# A lower bound for every wave function made of electron pairs in fixed orbitals: one Ge–N π bond and one N–H σ bond of the molecule [NH]=[GeH][F]

The molecule FGeH₂N (SMILES [NH]=[GeH][F]). Bond lengths in Å: N–Ge 1.68; N–H4 1.01. We keep 4 electrons in 4 localized RHF/def2-SVP orbitals, and freeze the other 46. Filled in the mean field: 1 = σ(N–H4), 2 = π(N–Ge). Empty: 3 = π*(N–Ge), 4 = σ*(N–H4).

H = Σ h_pq E_pq + ½ Σ (pq|rs) (E_pq E_rs − δ_qr E_ps), where E_pq = a†_p↑ a_q↑ + a†_p↓ a_q↓. It is defined by these rounded integrals, in millihartree, with h_pq = h_qp and (pq|rs) = (qp|rs) = (rs|pq). Any others are zero.
h11 = −2453, h22 = −1787, h33 = −1157, h44 = −1428, h14 = −237, h23 = −385
(11|11) = 754, (11|22) = 470, (11|33) = 327, (11|44) = 674, (22|22) = 491, (22|33) = 366, (22|44) = 439, (33|33) = 357, (33|44) = 309, (44|44) = 667
(12|12) = 33, (13|13) = 15, (14|14) = 165, (23|23) = 102, (24|24) = 17, (34|34) = 10
(11|14) = 50, (11|23) = 145, (22|14) = 103, (22|23) = 116, (33|14) = 64, (33|23) = 22, (44|14) = 14, (44|23) = 135
(12|13) = 21, (12|24) = 19, (12|34) = 15, (13|24) = 13, (13|34) = 11, (14|23) = 55, (24|34) = 13

Proved bounds are rounded outwards, the gaps between them come from the printed numbers, and a number after “at most” is rounded up. Means, estimates and other approximate numbers below are rounded one at a time, so a list of them can miss its exact total in the last digit, and one that shows as zero may just be small.

Let E be the lowest energy of 4 electrons among states in which each of these orbitals is either empty or doubly occupied (seniority zero). They include perfect pairing, the antisymmetrized geminal power and pair coupled cluster in these orbitals, so a lower bound on E limits the expectation value of H in any of those wave functions.

## Pairs as hard-core bosons

Let b_p = a_p↓ a_p↑ and N_p = b_p†b_p, which is 0 or 1. The b of different orbitals commute, and b_p b_p† = 1 − N_p. On these states
H = Σ_p (2 h_pp + (pp|pp)) N_p + Σ_{p<q} (4 (pp|qq) − 2 K_pq) N_p N_q + Σ_{p<q} K_pq (b_p†b_q + b_q†b_p),
with K_pq = (pq|pq). Count departures from the mean-field state Φ by x_i = 1 − N_i for its filled orbitals and x_a = N_a for its empty ones. Then the first two sums are
D = −5421 + 2338 x1 + 1269 x2 + 581 x3 + 1899 x4 + 1814 x1x2 − 1278 x1x3 − 2366 x1x4 − 1260 x2x3 − 1722 x2x4 + 1216 x3x4

## A trial state

Moving a pair from i to a raises D by some Δ. If that were the only excitation, it would have the amplitude −t, with t = K/(Δ/2 + √(Δ²/4 + K²)), and would lower the energy by K t. These are the main ones.

| i → a | K | Δ | t | K t |
| --- | --- | --- | --- | --- |
| 1 → 3 | 15 | 1641 | 0.009 | 0.1 |
| 1 → 4 | 165 | 1871 | 0.0875 | 14.4 |
| 2 → 3 | 102 | 590 | 0.168 | 17.1 |
| 2 → 4 | 17 | 1446 | 0.012 | 0.2 |

Tuning the amplitudes numerically for the lowest energy gives
ψ = exp(−0.01 b3†b1 − 0.09 b4†b1 − 0.17 b3†b2 − 0.01 b4†b2) Φ.
Summing exactly over its 6 configurations gives ⟨x⟩ ≈ (0.008, 0.028, 0.028, 0.008). D has the mean −5389.08 and the hops −63.57, both rounded up, so E ≤ −5452.6.

## A nearly linear bound on D

The squares will need a positive multiple of each x, so first get rid of most of D's products. They are large, but they are nearly those of the square of the total charge. With y_i = −x_i and y_a = x_a, the sum Σ y is zero, so we may subtract (Σ λ_p y_p)(Σ y). That takes λ_p + λ_q from the coefficient of each y_p y_q, and λ_p from that of x_p, as x² = x. If every y_p y_q had the same coefficient, taking each λ to be half of it would remove them all. In general we tune the λ numerically for the best final bound, together with the bounds on the products that remain. That tuning allows the square of any combination of the b, or of the b†, and not only the simpler squares in the next section. Tuning the λ, with general squares and nothing rounded, reaches a lower bound of about −5452.8 (computed, not proved). With
λ = (1074, 740, 221, 995),
D = −5421 + 1264 x1 + 529 x2 + 360 x3 + 904 x4 + 17 x1x3 − 297 x1x4 − 299 x2x3 + 13 x2x4
Keep each positive product k_ia x_i x_a whose filled and empty orbitals are joined by a hop, and drop the other positive products. Bound each negative one by its own x, using x_p (1 − x_q) ≥ 0:
−297 x1x4 ≥ −297 x1, −299 x2x3 ≥ −299 x3
That leaves
D ≥ −5421 + 967 x1 + 529 x2 + 61 x3 + 904 x4 + 17 x1x3 + 13 x2x4

## Squares that vanish to first order

To first order in its amplitudes, a state like ψ is annihilated by B_i = b_i† + Σ_a t_ia b_a† and by B_a = b_a + Σ_i t_ia b_i. Subtract Σ z_p B_p†B_p from H. Subtract the square of b_i†b_a + t_ia too, with the weight k_ia, which uses up a kept product and costs k_ia t_ia². That removes the hop between i and a exactly if t_ia = K_ia/(z_i + z_a + k_ia). The squares of the B also contain z_p x_p + r_p (1 − x_p), where r_p = Σ_q z_q t_pq², which we round up, and the r are what lowers the bound. A hop c between two filled or two empty orbitals becomes a square when |c| (x_p + x_q) is added, so that is taken from the x too. The z should be as large as all this allows. Subtracting μ Σ y trades the filled orbitals' coefficients against the empty ones'. The numerically tuned value μ = −223 leaves room for
z = (721, 284, 284, 1124)
B1 = b1† + (15/1022) b3† + (165/1845) b4†
B2 = b2† + (102/568) b3† + (17/1421) b4†
B3 = b3 + (15/1022) b1 + (102/568) b2
B4 = b4 + (165/1845) b1 + (17/1421) b2

The squares' cross terms also change the hops between two filled or two empty orbitals, to c = K_pq − Σ_s z_s t_ps t_qs. The table below adds up their unrounded sizes for each orbital, and rounds up. The c are about
31.0 for 1–2, 8.4 for 3–4

| orbital | coefficient of x, with μ | z | r | sizes of its leftover hops | what is left |
| --- | --- | --- | --- | --- | --- |
| 1 | 744 | 721 | 9.06 | 31.1 | 0.96 |
| 2 | 306 | 284 | 9.32 | 31.1 | 0.22 |
| 3 | 284 | 284 | 9.32 | 8.5 | 0.82 |
| 4 | 1127 | 1124 | 5.81 | 8.5 | 0.31 |

No leftover is negative. The terms k t² add up to at most 0.01. Hence E ≥ −5421 − 9.06 − 9.32 − 9.32 − 5.81 − 0.01 = −5454.52.

The lower bound is at most 2.0 below the upper bound. Evaluating each nonnegative part in ψ shows where that slack lies.

| part | slack |
| --- | --- |
| the squares for the filled orbitals | 0.0 |
| the squares for the empty orbitals | 0.0 |
| the squares for the leftover hops | 1.6 |
| the squares of the b_i†b_a + t | 0.0 |
| the products that were dropped or bounded | 0.1 |
| the leftover terms in x, and rounding | 0.1 |
| rounding of the total and of the rows above | 0.2 |

## Putting the other hops to work

A hop K between two filled or two empty orbitals was paid for by the plain square of b_p + b_q or its adjoint, which doesn't vanish on ψ. Use the square of B_p + B_q instead. It pays for part of the main hops as well, and should win back up to about K Σ_s (t_ps + t_qs)².

| hop | K | estimated gain |
| --- | --- | --- |
| 1–2 | 33 | 1.6 |
| 3–4 | 10 | 0.5 |

Do this for 1–2 and 3–4. So subtract Σ Z_pq B_p†B_q, where the matrix Z has z on its diagonal and these K off it, and is positive definite. The amplitudes must now solve Σ_j Z_ij t_ja + Σ_b t_ib Z_ba + k_ia t_ia = K_ia, and r_p = Σ t_pq Z_qs t_sp. With μ = −234, take
z = (740, 302, 302, 1142)
B1 = b1† + 0.0081 b3† + 0.0875 b4†
B2 = b2† + 0.1683 b3† + 0.0085 b4†
B3 = b3 + 0.0081 b1 + 0.1683 b2
B4 = b4 + 0.0875 b1 + 0.0085 b2

The squares' cross terms also change the hops between two filled or two empty orbitals, to c = K_pq − Z_pq − Σ t_ps Z_su t_uq. The table below adds up their unrounded sizes for each orbital, and rounds up. The c are about
−1.4 for 1–2, −1.4 for 3–4

| orbital | coefficient of x, with μ | z | r | sizes of its leftover hops | what is left |
| --- | --- | --- | --- | --- | --- |
| 1 | 733 | 740 | 8.78 | 1.5 | 0.28 |
| 2 | 295 | 302 | 8.67 | 1.5 | 0.17 |
| 3 | 295 | 302 | 8.7 | 1.5 | 0.2 |
| 4 | 1138 | 1142 | 5.74 | 1.5 | 0.24 |

No leftover is negative. Rounding the amplitudes leaves hops between filled and empty orbitals whose sizes add up to at most 0.1. The terms k t² add up to at most 0.01. Hence E ≥ −5421 − 8.78 − 8.67 − 8.7 − 5.74 − 0.1 − 0.01 = −5453.

The lower bound is at most 0.4 below the upper bound. Evaluating each nonnegative part in ψ shows where that slack lies.

| part | slack |
| --- | --- |
| the squares for the filled orbitals | 0.0 |
| the squares for the empty orbitals | 0.0 |
| the squares for the leftover hops | 0.1 |
| the squares of the b_i†b_a + t | 0.0 |
| the products that were dropped or bounded | 0.1 |
| the leftover terms in x, and rounding | 0.2 |

## Testing a natural-orbital functional

Piris's functional PNOF7 prescribes the means of x_p x_q and b_p†b_q directly, without a wave function. Pair the orbitals as 1–4 and 2–3, and let φ_p = √(⟨x_p⟩(1 − ⟨x_p⟩)). The two orbitals of a pair are excited together, with ⟨b_i†b_a⟩ = −φ_i. Orbitals of different pairs are excited independently, and yet have ⟨b_p†b_q⟩ = −φ_p φ_q. With ⟨x⟩ = 0.009 and 0.031 for the pairs, which is near its minimum, and 0 for any other orbital, its energy is about −5454.8. That is below the bound, so no paired state has these means, and some part of the proof must be negative for them.

| part | value for PNOF7 |
| --- | --- |
| the squares for the filled orbitals | −1.5 |
| the squares for the empty orbitals | −0.7 |
| the squares for the leftover hops | 0.2 |
| the squares of the b_i†b_a + t | 0.0 |
| the products that were dropped or bounded | 0.0 |
| the leftover terms in x, and rounding | 0.2 |

## Is the true ground state paired?

Now allow any state, and let E′ be the lowest energy of all. Diagonalizing numerically gives E′ ≈ −5459.09. That is below the lower bound on E, which suggests that the answer is no, but isn't a proof.

H is small enough to diagonalize numerically, so we use the ground state and its energy to choose a short trial state, allowing up to six configurations and 20 determinants in all. For an upper bound, mix these configurations, where |2↑↓0⟩ means a†_1↑ a†_1↓ a†_2↑ a†_3↓ acting on the vacuum, and so on:
φ1 = |2200⟩
φ2 = |2020⟩
φ3 = |0202⟩
φ4 = |↑↑↓↓⟩ − 2|↑↓↑↓⟩ + |↑↓↓↑⟩ + |↓↑↑↓⟩ − 2|↓↑↓↑⟩ + |↓↓↑↑⟩
φ5 = |2↑↓0⟩ − |2↓↑0⟩
The determinant |2200⟩ has the energy −2·2453 − 2·1787 + 754 + 491 + 4·470 − 2·33 = −5421. By the Slater–Condon rules, the lower triangle of ⟨φi|H + 5421|φj⟩ is
φ1: 0
φ2: 102, 590
φ3: 165, 0, 1871
φ4: 330, 240, 240, 15648
φ5: 0, −188, 0, −234, 678
Take ψ′ = 50 φ1 − 9 φ2 − 4 φ3 − φ4 − 2 φ5. Then ⟨ψ′|H + 5421|ψ′⟩ = −96178 and ⟨ψ′|ψ′⟩ = 2617, so E′ ≤ −5421 − 96178/2617 ≤ −5457.7.

That is below the bound on E, so every paired wave function in these orbitals misses the true energy by at least 4.7.

## Result

So −5453.0 ≤ E ≤ −5452.6 is proved for this Hamiltonian. The window is 0.4 millihartree wide, against the 31.6 by which the upper bound lies below the mean-field determinant. Diagonalizing in floating point gives E ≈ −5452.7, which isn't part of the proof.